Weighted clusters for the spin-1/2 XXZ model in a field on the pendant-spin hexagonal close-packed lattice, J = (1, 1, 1), Δ = 3, h = 2

Spins 1/2 sit on the infinite hexagonal close-packed lattice with one extra site hanging from every site. Its 3D cell has four sites (A1, A2, B1, B2), and A1(1,0,0) is A1 shifted by (1,0,0) cells. Each cell's 14 bonds form three symmetry classes:
class 1, J₁ = 1: A1–A1(1,0,0), A1–A1(0,1,0), A1–A1(1,1,0), A2–A2(1,0,0), A2–A2(0,1,0), A2–A2(1,1,0) (in a layer, making sheets)
class 2, J₂ = 1: A1–A2, A1–A2(−1,0,0), A1–A2(0,1,0), A1–A2(0,0,−1), A1–A2(−1,0,−1), A1–A2(0,1,−1) (between layers, making a connected net)
class 3, J₃ = 1: A1–B1, A2–B2 (to the pendant sites, making dimers)
H = Σ J (SˣᵢSˣⱼ + SʸᵢSʸⱼ + Δ SᶻᵢSᶻⱼ) − h Σ Sᶻᵢ counts each bond once, with Δ = 3, h = 2 and ħ = 1. Bound the ground-state energy per site, e.

Bounds are rounded outwards (lower ones down, upper ones up), and the levels in the term-by-term sum down. Gaps and percentages come from the printed numbers.

Let t₁, t₂, t₃ be the means of ⟨SˣSˣ + SʸSʸ⟩ over each class, z₁, z₂, z₃ those of ⟨SᶻSᶻ⟩ over each class and m(A), m(B) those of ⟨Sᶻ⟩ over each letter's sites. Then e = 1.5 t₁ + 1.5 t₂ + 0.5 t₃ + 4.5 z₁ + 4.5 z₂ + 1.5 z₃ − m(A) − m(B). Let each bond take the field (2/13)|J| from an A site and 2|J| from a B site. One bond splits by its total Sᶻ, with levels −1.25, −0.25, 31/52, 47/52 in classes 1 and 2; −0.75 ± √(0.5² + (12/13)²), −17/52, 95/52 in class 3. Term by term, e ≥ −3 × 1.25 − (1/2) × 1.7998 = −4.6499.

Any state bounds e from above. These repeat a unit along the given cell vectors, perhaps with commuting or disjoint gates on top, so that interval arithmetic can evaluate them on the infinite lattice.
optimized unit | repeated by | e ≤
eight unentangled spins | (1,2,0) (1,0,0) (0,0,1) | −1.25 + 10⁻⁶
eight spins with 28 commuting gates exp(−iθSᶻSᶻ), one a bond, in local axes | (1,2,0) (1,0,0) (0,0,1) | −1.3036
one 16-site cluster | (2,2,0) (1,0,1) (1,0,−1) | −1.2789
one 16-site cluster joined by two 4-site gates | (2,0,0) (0,2,0) (0,0,1) | −1.2915

For Anderson's cluster bound, spread one cell's total couplings, 6 for t₁, 6 for t₂, 2 for t₃, 18 for z₁, 18 for z₂, 6 for z₃, −4 for m(A) and −4 for m(B), over the matching terms in a cluster, to make an operator W. Averaged over its symmetry copies, ⟨W⟩ = 4e in the ground state, so e ≥ λ/4 for its lowest eigenvalue λ. The weights can be tuned, and other terms added with weights that cancel over equivalent places, since neither changes that average. These are six of 45 clusters tried with tuned weights, each the best trade-off of bound and simplicity in its size range, except V, picked as a weaker contrast:
I, a class-1 triangle with three of its 26 neighbours: A1, A1(1,0,0), A1(0,−1,0), B1(1,0,0), A2, A2(0,0,−1)
II, a class-1 bond with six of its 20 neighbours: A1, A1(1,0,0), A1(0,−1,0), A1(1,1,0), A2, A2(0,0,−1), B1, B1(1,0,0)
III, a class-3 bond with seven of its twelve neighbours: A1, B1, A1(−1,−1,0), A1(−1,0,0), A2(−1,0,0), A2(−1,0,−1), A2(0,1,0), A2(0,1,−1), A1(0,1,0)
IV, a class-3 bond with ten of its twelve neighbours: A1, B1, A1(−1,−1,0), A1(−1,0,0), A2(−1,0,0), A2(−1,0,−1), A2(0,1,0), A2(0,1,−1), A1(0,1,0), A1(1,1,0), A2, A2(0,0,−1)
V, A1 with seven of its 13 neighbours and four further sites: A1, B1, A2, A2(−1,0,0), A2(0,1,0), A2(0,0,−1), A2(−1,0,−1), A2(0,1,−1), A1(0,0,1), A1(0,0,−1), B1(0,0,1), B1(0,0,−1)
VI, A1 with its 13 neighbours: A1, B1, A1(1,0,0), A1(−1,0,0), A1(0,1,0), A1(0,−1,0), A1(1,1,0), A1(−1,−1,0), A2, A2(−1,0,0), A2(0,1,0), A2(0,0,−1), A2(−1,0,−1), A2(0,1,−1)

The table has certified lower bounds on e, with the number of free weights in brackets. The gap is from a row's best bound to the best trial state's energy, relative to that energy's magnitude, 1.3036.
cluster | sites | bonds by class | equal weights | tuned weights | added pair terms | added three-site terms | gap | seconds
I | 6 | 3+6+1 | −2.0400 | −1.5985 (6) | none free | −1.5932 (14) | 22% | 0.6
II | 8 | 5+6+2 | −2.2167 | −1.5036 (9) | −1.5023 (13) | −1.4997 (36) | 15% | 2
III | 9 | 7+10+1 | −2.2064 | −1.4778 (23) | −1.4737 (33) | −1.4708 (137) | 13% | 3
IV | 12 | 13+14+1 | −2.0657 | −1.3994 (20) | −1.3986 (32) | −1.3966 (173) | 7.1% | 49
V | 12 | 6+12+3 | −1.8922 | −1.5858 (7) | −1.5694 (13) | −1.5671 (44) | 20% | 17
VI | 14 | 18+18+1 | −1.9760 | −1.3707 (10) | none free | not run | 5.1% | 14
On VI, tuned weights close 90% of the gap from −1.9760 and added pair terms none. The 9 sites of III beat the 12 of V by 0.0963.

Number the sites of II from 1 to 8. Each row's terms share its weight evenly.
for | terms | equal weight | mean in a ground state of that W | tuned weight
t₁ | 1–2 | 1.2 | 0.034 | 1.44
t₁ | 1–3, 2–3 | 2.4 | −0.127 | 1.711
t₁ | 1–4, 2–4 | 2.4 | −0.088 | 2.849
t₂ | 1–5, 1–6, 2–5, 2–6 | 4 | −0.080 | 4.325
t₂ | 3–5, 3–6 | 2 | 0.020 | 1.675
t₃ | 1–7, 2–8 | 2 | −0.075 | 2
z₁ | 1–2 | 3.6 | 0.210 | 6.309
z₁ | 1–3, 2–3 | 7.2 | −0.229 | 11.071
z₁ | 1–4, 2–4 | 7.2 | −0.229 | 0.62
z₂ | 1–5, 1–6, 2–5, 2–6 | 12 | −0.229 | 12.292
z₂ | 3–5, 3–6 | 6 | 0.227 | 5.708
z₃ | 1–7, 2–8 | 6 | −0.231 | 6
m(A) | 1, 2 | −4/3 | −0.456 | −3.577
m(A) | 3 | −2/3 | 0.466 | −0.199
m(A) | 4 | −2/3 | 0.484 | −0.021
m(A) | 5, 6 | −4/3 | 0.487 | −0.203
m(B) | 7, 8 | −4 | 0.494 | −4
Equal weights let z₂ be −0.229 on 1–5 but 0.227 on the equivalent 3–5. Tuning gives these two terms the weights 3.1 and 2.9, and both means become −0.070 in a mixture of the tuned W's lowest states. For total Sᶻ = −1, 0, 1, 2, 3, W's lowest levels are −5.4099, −6.0145, −6.0146, −6.0144, −3.1065, and no other sector goes below the least of them. With these rounded weights, interval Cholesky factorization proves W ≥ −6.0146, so e ≥ −1.5037. The table's −1.5036 comes from a separate certificate, with the weights tuned to seven decimals.

That optimum still tells apart operators that the lattice makes equivalent. Added terms equalize the set below, the best of up to four tried, using two of the four further free weights.
added terms | mean beforehand | weight
Sᶻ₁Sᶻ₈, Sᶻ₂Sᶻ₇ | 0.006 | 0.7753
Sᶻ₃Sᶻ₇, Sᶻ₃Sᶻ₈ | 0.004 | 0.214
Sᶻ₄Sᶻ₇, Sᶻ₄Sᶻ₈ | −0.004 | −0.9893
The 17 earlier weights are now 1.3945, 1.6582, 2.9473, 4.3081, 1.6919, 2, 6.3117, 11.2277, 0.4606, 12.2721, 5.7279, 6, −3.9627, −0.2968, 0.4556, −0.1961, −4. With this rounding, W ≥ −6.0100, so e ≥ −1.5025, a gain of 0.0012. The table's −1.5023 comes from a separate certificate, with all 13 free weights tuned to seven decimals.

The best lower bound is the table's entry for VI with tuned weights, whose certificate isn't printed. So −1.3707 ≤ e ≤ −1.3036, which is 0.0536 to 0.1207 below the unentangled state's −1.25.
uncertified mean | optimum of cluster VI | best trial state | difference × coefficient in e
t₁ | −0.0551 | −0.0256 | 0.0443
t₂ | −0.0534 | −0.0256 | 0.0417
t₃ | −0.1086 | −0.0390 | 0.0348
z₁ | −0.0733 | −0.0786 | −0.0239
z₂ | −0.0731 | −0.0786 | −0.0248
z₃ | −0.0090 | 0.0000 | 0.0135
m(A) | 0.0088 | 0.0031 | 0.0057
m(B) | 0.4728 | 0.4969 | −0.0241
The last column adds up to 0.0672, which differs from cluster VI's gap of 0.0671 owing to rounding.

Retuning cluster IV, without added terms, at other values of h gives these bounds, beside some of its uncertified means:
h | e ≥ | m(A) | m(B)
0.5 | −1.2615 | 0.00 | 0.02
1 | −1.2685 | 0.003 | 0.03
1.5 | −1.2868 | −0.0004 | 0.33
2.5 | −1.5212 | 0.01 | 0.48
3 | −1.6455 | 0.01 | 0.49
4 | −1.8990 | 0.02 | 0.49
Used as a trial state at another h, the original ground state has energy e + (−0.5 m(A) − 0.5 m(B))(h − 2), which can't be below that row's bound. Since e ≤ −1.3036, h = 4 gives 0.5 m(A) + 0.5 m(B) ≤ (−1.8990 + 1.3036)/(−2) ≤ 0.298 and h = 1 gives 0.5 m(A) + 0.5 m(B) ≥ (−1.2685 + 1.3036)/1 ≥ 0.035.